The spinless Salpeter equation for two quarks of mass 0.5 GeV in the Cornell potential

In the continuum in three dimensions (ħ = c = 1, r in GeV⁻¹), H = 2√(p² + 0.25) + V(r), with V = −0.25/r + 0.2r. Bound the lowest level E for ℓ = 0, 1 and 3. Gaps are relative to the kinetic energy, without the rest mass.

Bounds are rounded outwards (lower ones down, upper ones up). Gaps and other percentages come from the printed numbers.

Two local substitutes for the root give lower bounds. One is Herbst's inequality, which in the sector ℓ is |p| ≥ C/r with C = 2Γ(ℓ/2 + 1)²/Γ(ℓ/2 + ½)². It's applied after √(p² + 0.25) ≥ s|p| + 0.5√(1 − s²) for any s in [0, 1]. The other uses that the square root is operator monotone: for any φ(r), 0.25 + p² ≥ M = 0.25 + φ′ + (2ℓ + 2)φ/r − φ², so H ≥ V + 2√M if M ≥ 0. From above, the root lies below each tangent (0.25 + p² + μ²)/(2μ), which gives a Schrödinger operator, and Ritz's method can take it exactly in momentum space. All bounds are proved in interval arithmetic. Brackets show the gap to the best bound on the other side.

For ℓ = 0, where the kinetic energy is about 0.406 (uncertified):
- With C = 2/π and s = 0.62, V + 1.24C/r ≥ 0.6569, with its minimum at r ≈ 1.6, and the mass adds about 0.7846, so E ≥ 1.441 (91%).
- φ = 0.5/r gives M = 0.25/r² + 0.25 and E ≥ 1.329 (119%), tightest at r ≈ 1.3.
- φ = 0.09/r + 0.256r e^(−0.2r) gives M = 0.0819/r² + 0.25 + 0.72192e^(−0.2r) − 0.0512r e^(−0.2r) − 0.065536r²e^(−0.4r) and E ≥ 1.770 (10%), tightest at r ≈ 0.68 and 3.1.
- φ = 0.1/r + 0.16r e^(−0.2r) + 0.473r/(5 + r) gives M = 0.09/r² + 0.25 + 0.448e^(−0.2r) − 0.032r e^(−0.2r) + 1.3244/(5 + r) − 0.0256r²e^(−0.4r) − 0.15136r²e^(−0.2r)/(5 + r) − 0.473r/(5 + r)² − 0.223729r²/(5 + r)² and E ≥ 1.783 (7.1%), tightest at r ≈ 0.77 and 3.4.
- The best φ solves a Klein–Gordon problem: a validated node count shows 0.25 + p² ≥ max(1.801 − V, 0)²/4, so E ≥ 1.801 (2.7%).
- The nonrelativistic tangent μ = 0.5 adds 1 to the level of p²/0.5 + V, at most 0.9076, so E ≤ 1.908 (26%).
- The tangent μ = 0.7 adds about 1.0571 to the level of p²/0.7 + V, at most 0.7880, so E ≤ 1.846 (11%).
- The radial function e^(−0.56r) has ⟨V⟩ = 277/700 ≈ 0.3957 and ⟨p²⟩ = 0.3136, so Jensen's inequality would put its kinetic term below 1.5015. Its momentum density, ∝ p²/(p² + 0.3136)⁴, gives about 1.4297, so E ≤ 1.826 (6.2%).
- Polynomials of 4, 6 and 8 terms times e^(−1.2r) give E ≤ 1.81211, 1.81180 and 1.81179 (1.1 s).
So 1.801 ≤ E ≤ 1.81179, a gap of 2.7%. The last Ritz step gained under 0.1% of that.

For ℓ = 1, where the kinetic energy is about 0.537 (uncertified):
- With C = π/2 and s = 0.71, V + 1.42C/r ≥ 1.2587, with its minimum at r ≈ 3.1, and the mass adds about 0.7042, so E ≥ 1.962 (54%).
- φ = 1.5/r gives M = 2.25/r² + 0.25 and E ≥ 1.930 (59%), tightest at r ≈ 3.0.
- φ = 0.2/r + 0.182r e^(−0.1r) gives M = 0.56/r² + 0.25 + 0.8372e^(−0.1r) − 0.0182r e^(−0.1r) − 0.033124r²e^(−0.2r) and E ≥ 2.222 (5.1%), tightest at r ≈ 2.7.
- φ = 0.11/r + 0.217r e^(−0.1r) − 0.156r/√(100 + r²) gives M = 0.3179/r² + 0.25 + 1.03726e^(−0.1r) − 0.0217r e^(−0.1r) − 0.047089r²e^(−0.2r) − 0.74568/√(100 + r²) + 0.067704r²e^(−0.1r)/√(100 + r²) − 0.024336r²/(100 + r²) + 0.156r²/(100 + r²)^(3/2) and E ≥ 2.2398 (1.8%), tightest at r ≈ 2.1 and 5.0.
- The best φ gives E ≥ 2.2433 (1.2%).
- The nonrelativistic tangent μ = 0.5 adds 1 to the level of p²/0.5 + V, at most 1.38818, so E ≤ 2.3882 (27%).
- The tangent μ = 0.77 adds about 1.09468 to the level of p²/0.77 + V, at most 1.18445, so E ≤ 2.2792 (6.7%).
- The radial function r e^(−0.63r) has ⟨V⟩ = 36031/50400 ≈ 0.71490 and ⟨p²⟩ = 0.3969, so Jensen's inequality would put its kinetic term below 1.60861. Its momentum density, ∝ p⁴/(p² + 0.3969)⁶, gives about 1.55145, so E ≤ 2.2664 (4.3%).
- Polynomials of 4, 6 and 8 terms times r e^(−1.2r) give E ≤ 2.249582, 2.249495 and 2.249494 (1.2 s).
So 2.2433 ≤ E ≤ 2.249494, a gap of 1.2%. The last Ritz step gained under 0.1% of that.

For ℓ = 3, where the kinetic energy is about 0.783 (uncertified):
- With C = 9π/8 and s = 0.81, V + 1.62C/r ≥ 2.0929, with its minimum at r ≈ 5.2, and the mass adds about 0.5864, so E ≥ 2.679 (27%).
- φ = 3/r gives M = 12/r² + 0.25 and E ≥ 2.657 (30%), tightest at r ≈ 5.1.
- φ = 0.16/r + 15.5r/(100 + r²) gives M = 1.0944/r² + 0.25 + 134.54/(100 + r²) − 271.25r²/(100 + r²)² and E ≥ 2.880 (1.8%), tightest at r ≈ 6.3.
- φ = 0.44/r + 18r/(100 + r²) − 0.082r e^(−0.2r) gives M = 2.8864/r² + 0.25 − 0.66584e^(−0.2r) + 0.0164r e^(−0.2r) − 0.006724r²e^(−0.4r) + 146.16/(100 + r²) + 2.952r²e^(−0.2r)/(100 + r²) − 360r²/(100 + r²)² and E ≥ 2.8856 (1.1%), tightest at r ≈ 3.9 and 6.8.
- The best φ gives E ≥ 2.8900 (0.49%).
- The nonrelativistic tangent μ = 0.5 adds 1 to the level of p²/0.5 + V, at most 2.13923, so E ≤ 3.1393 (32%).
- The tangent μ = 0.89 adds about 1.17090 to the level of p²/0.89 + V, at most 1.75070, so E ≤ 2.9216 (4.0%).
- The radial function r³ e^(−0.77r) has ⟨V⟩ = 138071/123200 ≈ 1.12071 and ⟨p²⟩ = 0.5929, so Jensen's inequality would put its kinetic term below 1.83620. Its momentum density, ∝ p⁸/(p² + 0.5929)¹⁰, gives about 1.78775, so E ≤ 2.9085 (2.4%).
- Polynomials of 4, 6 and 8 terms times r³ e^(−1.2r) give E ≤ 2.893894, 2.893838 and 2.893836 (1.2 s).
So 2.8900 ≤ E ≤ 2.893836, a gap of 0.49%. The last Ritz step gained under 0.1% of that.

The step from ℓ = 0 to ℓ = 1 is therefore between 0.431 and 0.449 GeV.